The Ising ferromagnet in a field on a three-dimensional net with coordination 6 and 7, from its Lee–Yang zeros

The infinite net has sites A, B and C in each cell (r₁,r₂,r₃). The bonds are A–A(0,1,0), A–A(0,0,1), A–B(−1,0,0), A–C, A–C(0,−1,−1), B–B(0,1,0), B–B(0,0,1), B–C, B–C(0,−1,−1), C–C(0,0,1) and their translates, where a bare letter means cell 0. Relative to all spins up, each bond of unlike spins has weight u = e^(−2βJ) = 2/3, and each down spin z = e^(−2βh) = 1/3. Bound p = lim (ln Z)/N per site.

Bounds, including that on the zeros' angle, are rounded outwards (lower ones down, upper ones up). Gaps come from the printed numbers.

By Lee and Yang all zeros lie at z = e^(iθ), so p is the mean of g(x) = ½ ln(4/9 + (1/3)x) over x = 2 − 2cos θ in [0, 4], and g's derivatives alternate in sign. The cluster expansion p = Σ bₖzᵏ gives cₖ = ⟨cos kθ⟩ = −k bₖ, and then ⟨x⟩ = 2 − 2c₁, ⟨x²⟩ = 6 − 8c₁ + 2c₂, and so on.

A cell has one site of coordination 6 and two sites of coordination 7, ten bonds, no triangles and 15 four-rings. Expanding the density of down spins on Weitz's tree of self-avoiding walks gives, per cell of three sites:
3b₁ = u⁶ + 2u⁷, so c₁ = −448/6561
3b₂ = u¹⁰ + 4u¹¹ + (7/2)u¹² − 4u¹³ − 6u¹⁴, so c₂ ≈ −0.03297
3b₃ = u¹⁴ + 10u¹⁵ + 22u¹⁶ − 4u¹⁷ − (158/3)u¹⁸ − 36u¹⁹ + 30u²⁰ + (92/3)u²¹, so c₃ ≈ −0.01899
3b₄ = 8u¹⁸ + 24u¹⁹ + (157/2)u²⁰ + 80u²¹ − 235u²² − 480u²³ + (123/4)u²⁴ + 632u²⁵ + 311u²⁶ − 256u²⁷ − 194u²⁸, so c₄ ≈ −0.01332
3b₅ = 4u²¹ + 31u²² + 134u²³ + 244u²⁴ + 360u²⁵ − 397u²⁶ − 3050u²⁷ − 2678u²⁸ + 4592u²⁹ + (38616/5)u³⁰ − 816u³¹ − 7242u³² − 2604u³³ + 2319u³⁴ + (6902/5)u³⁵, so c₅ ≈ −0.009897
3b₆ = 8u²⁴ + 44u²⁵ + 162u²⁶ + 548u²⁷ + (2525/2)u²⁸ + 1092u²⁹ − (4511/3)u³⁰ − 11608u³¹ − 24542u³² + (17704/3)u³³ + 76997u³⁴ + 53176u³⁵ − (244306/3)u³⁶ − 108416u³⁷ + 18251u³⁸ + (243032/3)u³⁹ + 21380u⁴⁰ − 21748u⁴¹ − 10580u⁴², so c₆ ≈ −0.007787

For k = 0, 1, …, the moments mₖ = ⟨xᵏ⟩ begin 1, 14018/6561, then about 6.48032, 21.6908, 76.0785, 274.228. The means of (4 − x)xᵏ begin 12226/6561, then about 2.06594, 4.23047, 10.6847, 30.0857. These means, and the rules and series below, use the unrounded cₖ.

A Gauss, Radau or Lobatto rule replaces the spectrum by a few weighted nodes with the same moments up to order K, fixing none, one or both ends of x's range as nodes. The others are the roots of a polynomial that is orthogonal under the weight which vanishes at those ends. The rule integrates a Hermite interpolant of g, whose remainder has one sign, so rules with a node at 0 give lower bounds and the others upper bounds.
K = 1: Lobatto gives 0.4659 g(0) + 0.5341 g(4) ≈ −0.1889 + 0.1537, so p ≥ −0.036.
   Gauss gives g(2.137), so p ≤ 0.073.
K = 2: Radau gives 0.2956 g(0) + 0.7044 g(3.033) ≈ −0.120 + 0.132, so p ≥ 0.012.
   Radau gives 0.6445 g(1.109) + 0.3555 g(4) ≈ −0.066 + 0.102, so p ≤ 0.036.
K = 3: Lobatto gives 0.21363 g(0) + 0.51678 g(2.0477) + 0.2696 g(4) ≈ −0.08662 + 0.03090 + 0.07756, so p ≥ 0.0218.
   Gauss, from the roots of x² − 4.09583x + 2.27068, gives 0.46804 g(0.66109) + 0.53196 g(3.4347) ≈ −0.0955 + 0.1232, so p ≤ 0.0277.
K = 4: Radau, from the roots of x² − 5.05445x + 5.17825, gives 0.1660 g(0) + 0.40394 g(1.4279) + 0.4301 g(3.627) ≈ −0.0673 − 0.0168 + 0.1081, so p ≥ 0.0240.
   Radau, from the roots of x² − 3.08995x + 1.15549, gives 0.36413 g(0.43526) + 0.42027 g(2.6547) + 0.2156 g(4) ≈ −0.09621 + 0.05982 + 0.06202, so p ≤ 0.0257.

Gaps are relative to the last row's midpoint, p ≈ 0.0249.
K | p ≥ | p ≤ | gap/p
5 | 0.02465 | 0.02509 | 1.8%
6 | 0.02481 | 0.02494 | 0.52%
7 | 0.024860 | 0.024897 | 0.15%
These rules and 7 exact moments took 2 s. Up to K = 1 the lower rules don't beat the trivial p ≥ 0. The cluster expansion begins with about 0.02276 + 0.001832 + 0.0002344 + 4.111×10⁻⁵ ≈ 0.02487. Over a range of z, until the bounds grow wide, K = 7 gives:
z | p ≥ | p ≤
1/10 | 0.006999 | 0.007000
1/4 | 0.018213 | 0.018217
1/3 | 0.024860 | 0.024897
1/2 | 0.03889 | 0.03979

The magnetization is M = ⟨(8/9)/(4/9 + (1/3)x)⟩. That function's derivatives have the opposite signs, so the K = 7 rules swap sides and give 0.94502 ≤ M ≤ 0.94560. The lowest node of the upper rule for p, x = 0.175, proves that zeros come within 0.422 radians of z = 1.